Two-sided bounds on the three lowest D levels of charges −3, −1, +6 with masses 1, 1, ∞

Particles 1, 2 and 3 have charges −3, −1, +6 and masses 1, 1, ∞, and move in continuous space. With ħ = 1,
H = p₁²/2 + p₂²/2 − 18/r₁ − 6/r₂ + 3/r₁₂,
where r₁ and r₂ are measured from particle 3.
The D sector has L = 2 and even parity. Its continuum starts at E∞ = −162, the 1s energy of the pair (1, 3). Enclose its lowest levels E₁ ≤ E₂ ≤ E₃, relative to the binding energies Bₖ = E∞ − Eₖ.

Bounds and the final ranges are rounded outwards (lower ends down, upper ends up). Gaps, shortfalls and percentages in the text come from the printed numbers, unless stated otherwise.

Dropping the repulsion. Removing the positive term 3/r₁₂ lowers every level and leaves the hydrogenic energies −162/n₁² − 18/n₂², of which those with both particles above 1s lie in the continuum. So E₁ ≥ −164.00000 (1s3d), E₂ ≥ −163.12500 (1s4d), E₃ ≥ −162.72000 (1s5d) and E₄ ≥ −162.50000 (1s6d). Particle 1's orbital is named first. The radial functions begin 1s ∝ exp(−18r₁), 3d ∝ r₂² exp(−2r₂), 4d ∝ r₂²(1 − 0.5r₂) exp(−1.5r₂), 5d ∝ r₂²(1 − 0.8r₂ + 0.137r₂²) exp(−1.2r₂) and 6d ∝ r₂²(1 − r₂ + (2/7)r₂² − (1/42)r₂³) exp(−r₂).

Bazley's projection. Part of the repulsion can be put back: summed over the lowest j of these states, Cauchy–Schwarz gives 1/r₁₂ ≥ Σ |m⟩(D⁻¹)ₘₙ⟨n| with Dₘₙ = ⟨m|r₁₂|n⟩. For 1s3d, 1s4d, 1s5d and 1s6d,
D ≈ [1.75, −0.563, −0.221, −0.130; −0.563, 3.50, −1.03, −0.405; −0.221, −1.03, 5.75, −1.58; −0.130, −0.405, −1.58, 8.50],
3D⁻¹ ≈ [1.85, 0.352, 0.155, 0.0738; 0.352, 0.988, 0.216, 0.0926; 0.155, 0.216, 0.601, 0.124; 0.0738, 0.0926, 0.124, 0.382],
whose diagonal keeps 93%, 87%, 83% and 76% of their mean repulsions 2.00, 1.13, 0.720 and 0.500. Adding such a matrix, unrounded, to the j energies and diagonalizing gives the bounds below, for some of the j tried. States left out keep their energies, and are named in brackets where they set a bound.
j | up to | E₁ ≥ | E₂ ≥ | E₃ ≥ | E₄ ≥
1 | 1s3d | −163.12500 (1s4d) | −162.72000 (1s5d) | −162.50000 (1s6d) | −162.36735 (1s7d)
2 | 1s4d | −162.72000 (1s5d) | −162.50000 (1s6d) | −162.49872 | −162.36735 (1s7d)
3 | 1s5d | −162.50121 | −162.50000 (1s6d) | −162.36735 (1s7d) | −162.28125 (1s8d)
4 | 1s6d | −162.50121 | −162.36735 (1s7d) | −162.28182 | −162.28125 (1s8d)
5 | 1s7d | −162.50121 | −162.28186 | −162.28125 (1s8d) | −162.22223 (1s9d)
7 | 1s9d | −162.50121 | −162.28186 | −162.18034 | −162.18000 (1s10d)
8 | 1s10d | −162.50121 | −162.28186 | −162.18034 | −162.14877 (1s11d)
9 | 1s11d | −162.50121 | −162.28186 | −162.18034 | −162.12521
15 | 1s17d | −162.50121 | −162.28186 | −162.18034 | −162.12521

Temple and Lehmann. Take the bound on E₄, rounded down, as ρ = −162.1253. No level lies between E₃ and ρ, so (H − E₃)(H + 162.1253) ≥ 0. Any ψ with ⟨H⟩ < −162.1253 and variance σ² then gives E₃ ≥ ⟨H⟩ − σ²/(−162.1253 − ⟨H⟩). Temple's bound uses the third Rayleigh–Ritz function, and Lehmann's the function that maximizes the right-hand side, among
ψ = [w₂²P(Ω) + w₁w₂P(Ω − 2) + w₁²P(Ω − 4)] exp(−18r₁ − 0.46r₂) + [w₂²P(Ω − 1) + w₁w₂P(Ω − 2)] exp(−14r₁ − 14r₂),
where wⱼ = xⱼ + iyⱼ, and each P(n) is any polynomial of degree n in r₁, r₂, r₁₂ (absent for n < 0). For φ = w₂² exp(−18r₁ − 0.46r₂), with θᵢ the angle at particle i,
Hφ/φ ≈ −162.11 − 4.62/r₂ + 3/r₁₂,
[H, r₁₂]φ/φ ≈ −4/r₁₂ + 18 cos θ₁ + 0.46 cos θ₂ + 2w₁/(w₂r₁₂),
so a factor 1 + 1.5r₁₂ cancels φ's pole at r₁₂ = 0. The table gives the Ritz upper bound, that function's variance, the two lower bounds, and the gap from Lehmann to Ritz.
Ω | terms | Ritz | σ² | Temple | Lehmann | gap/B₃ | seconds
1 | 5 | −70.54 | 9550 | – | – | – | 0.01
2 | 16 | −162.1626 | 0.00121 | −162.196 | −162.184 | 0.12 | 0.04
3 | 38 | −162.1751 | 0.00101 | −162.196 | −162.1814 | 0.035 | 0.09
4 | 76 | −162.1791 | 5.93e-4 | −162.191 | −162.1814 | 0.013 | 0.2
5 | 135 | −162.17991 | 2.61e-4 | −162.1847 | −162.18066 | 0.0042 | 0.8
6 | 220 | −162.17999 | 1.12e-4 | −162.1821 | −162.18040 | 0.0023 | 3
Up to Ω = 1 the Ritz value exceeds −162.1253, so no lower bound is given. Interval arithmetic certifies −162.18040 ≤ E₃ ≤ −162.17999, and the upper bound gives the scale B₃ ≈ 0.1800.

A certificate of 10 terms:
ψ = (1 − 4r₂ − 0.0066r₁₂ + 1.2r₂² + 0.0018r₂r₁₂ − 0.082r₂³ − 0.00011r₂²r₁₂) w₂² exp(−18r₁ − 0.46r₂) + (−28r₁ − 210r₂² + 290r₁r₂) w₂² exp(−14r₁ − 14r₂)
has ⟨H⟩ ≈ −162.14819 and σ² ≈ 7.603e-4. Subtracting 7.603e-4/0.02289 gives E₃ ≥ −162.1815, which is 0.0084 B₃ short of the upper bound. Refitting without each term in turn, with unrounded coefficients, multiplies the shortfall by 1.0, 1.1, 1.0, 1.5, 1.0, 2.3, 1.0, 1.0, 1.0, 1.0. With so few terms the bound is still weaker than Bazley's −162.18034.

Lehmann's bound on E₃ at Ω = 4, with other proved values of ρ, each rounded down, and its shortfall from the upper bound −162.17999:
level that ρ bounds, and how | ρ | E₃ ≥ | shortfall/B₃
E₄, Bazley, j = 8 | −162.1488 | −162.1892 | 0.051
E₄, as above | −162.1253 | −162.1814 | 0.0078

Level 2. The lower bound on E₃, rounded down, now serves as ρ = −162.181, with
ψ = [w₂²P(Ω) + w₁w₂P(Ω − 2) + w₁²P(Ω − 4)] exp(−18r₁ − 0.98r₂) + [w₂²P(Ω − 1) + w₁w₂P(Ω − 2)] exp(−14r₁ − 14r₂). Its first term has Hφ/φ ≈ −162.48 − 3.06/r₂ + 3/r₁₂.
Ω | terms | Ritz | σ² | Temple | Lehmann | gap/B₂ | seconds
1 | 5 | −162.225 | 0.0301 | −162.91 | −162.51 | 1.0 | 0.01
2 | 16 | −162.275 | 0.00520 | −162.331 | −162.295 | 0.071 | 0.04
3 | 38 | −162.2806 | 0.00154 | −162.297 | −162.2835 | 0.010 | 0.09
4 | 76 | −162.28121 | 2.88e-4 | −162.2841 | −162.28193 | 0.0026 | 0.3
5 | 135 | −162.28125 | 5.49e-5 | −162.28180 | −162.28148 | 8.2e-4 | 0.8
6 | 220 | −162.2812539 | 9.70e-6 | −162.281351 | −162.281318 | 2.3e-4 | 3
At Ω = 2, by the unrounded values, Lehmann gives up about 0.0023 in ⟨H⟩ to cut σ² from 0.00520 to 0.00199. So −162.281318 ≤ E₂ ≤ −162.2812539, and the upper bound gives the scale B₂ ≈ 0.2813.

A certificate of 9 terms:
ψ = (1 − 0.067r₂ + 0.0095r₁₂ − 0.0054r₁r₂ + 0.0054r₁r₁₂ − 0.002r₁₂² − 0.012r₂³ − 0.0000025r₁r₁₂² + 0.00012r₁₂³) w₂² exp(−18r₁ − 0.98r₂)
has ⟨H⟩ ≈ −162.27991 and σ² ≈ 5.04e-4. Subtracting 5.04e-4/0.09891 gives E₂ ≥ −162.2851, which is 0.014 B₂ short of the upper bound. Refitted without each term in turn, the shortfall grows by factors of 16, 1.5, 1.6, 1.1, 1.1, 1.4, 59, 1.0, 1.2. With so few terms the bound is still weaker than Bazley's −162.28186.

What mattered for E₂. With the space at Ω = 4 restricted in one way at a time, the unrounded bounds lie this far from the unrounded Ritz value at Ω = 6, in units of B₂:
restriction | terms | Ritz above | Lehmann below
full space | 76 | 1.5e-4 | 0.0024
without exp(−14r₁ − 14r₂) | 46 | 1.6e-4 | 0.0052
no r₁₂ in P | 38 | 1.6e-4 | 0.013
even powers of r₁₂ in P | 50 | 1.6e-4 | 0.0076
P linear in r₁₂ | 60 | 1.5e-4 | 0.0025
P quadratic in r₁₂ | 71 | 1.5e-4 | 0.0024
only the factor w₂² | 55 | 1.5e-4 | 0.0026
exact cusps for each factor and exponential | 52 | 0.0045 | 0.11

Level 1. The lower bound on E₂, rounded down, now serves as ρ = −162.282, with
ψ = [w₂²P(Ω) + w₁w₂P(Ω − 2) + w₁²P(Ω − 4)] exp(−18r₁ − 1.7r₂) + [w₂²P(Ω − 1) + w₁w₂P(Ω − 2)] exp(−14r₁ − 14r₂). Its first term has Hφ/φ ≈ −163.445 − 0.9/r₂ + 3/r₁₂.
Ω | terms | Ritz | σ² | Temple | Lehmann | gap/B₁ | seconds
0 | 1 | −162.25 | 0.294 | – | – | – | 0.01
1 | 5 | −162.4528 | 0.0796 | −162.92 | −162.64 | 0.37 | 0.01
2 | 16 | −162.4901 | 0.0417 | −162.70 | −162.513 | 0.046 | 0.04
3 | 38 | −162.4981 | 0.0169 | −162.577 | −162.5015 | 0.0068 | 0.1
4 | 76 | −162.49972 | 0.00453 | −162.521 | −162.50020 | 9.6e-4 | 0.3
5 | 135 | −162.499972 | 8.30e-4 | −162.5038 | −162.500032 | 1.2e-4 | 0.9
6 | 220 | −162.5000043 | 1.25e-4 | −162.50058 | −162.5000116 | 1.5e-5 | 3
Up to Ω = 0 the Ritz value exceeds −162.282, so no lower bound is given. At Ω = 2, by the unrounded values, Lehmann gives up about 0.0073 in ⟨H⟩ to cut σ² from 0.0417 to 0.00586. So −162.5000116 ≤ E₁ ≤ −162.5000043, and the upper bound gives the scale B₁ ≈ 0.5000.

A certificate of 8 terms:
ψ = (1 + 0.98r₂ + 0.051r₁₂ − 0.11r₁r₂ + 0.11r₁r₁₂ − 0.016r₁₂² + 0.16r₂³ + 0.0017r₁₂³) w₂² exp(−18r₁ − 1.7r₂)
has ⟨H⟩ ≈ −162.49457 and σ² ≈ 0.00163. Subtracting 0.00163/0.21257 gives E₁ ≥ −162.5023, which is 0.0046 B₁ short of the upper bound. Refitted without each term in turn, the shortfall grows by factors of 23, 19, 1.5, 1.7, 1.7, 1.2, 62, 1.2. With so few terms the bound is still weaker than Bazley's −162.50121.

Where the slack in E₁ is. By quadrature, each range of the larger distance holds these shares of the Ritz function's probability and variance:
max(r₁, r₂) | probability at Ω = 4 | σ² at Ω = 2 | σ² at Ω = 4
below 0.03 | < 0.1% | < 0.1% | < 0.1%
0.03 to 0.3 | < 0.1% | 42.5% | 46.2%
0.3 to 4 | 69.0% | 52.1% | 50.1%
4 to 9 | 31.0% | 5.4% | 3.4%
above 9 | < 0.1% | < 0.1% | 0.3%

Bazley's slack. At j = 15, with an eigenvector of about 0.731 1s4d − 0.668 1s3d − 0.14 1s5d − 0.0016 1s6d + …, the bound E₁ ≥ −162.50121 falls short of the best upper bound by 0.0024 B₁. By the unrounded bounds, adding the single state 2p2p recovers 5.6% of the shortfall, 2s3d 0.051%, 2p3p 7.4%, 3p2p 0.75% and 3s3d 0.0066%. Adding 3d2s recovers under 0.001%. These gains needn't add, and these states together recover 12%.

What follows. Far out, particle 2 feels −3/r, so B = 4.5/ν² defines an effective quantum number ν. For E₃ Lehmann's bound is not the best one, and the better one is used for Bₖ. The last 3 columns show how far each lower bound falls short of the best upper one, divided by that level's scale.
k | Bₖ | ν | no repulsion | Bazley | Lehmann
1 | 0.5000043 to 0.5000116 | 2.99996 to 2.99999 | 3.0 | 0.0024 | 1.5e-5
2 | 0.2812539 to 0.2813180 | 3.9995 to 4.0000 | 3.0 | 0.0022 | 2.3e-4
3 | 0.17999 to 0.18034 | 4.995 to 5.001 | 3.0 | 0.0019 | 0.0023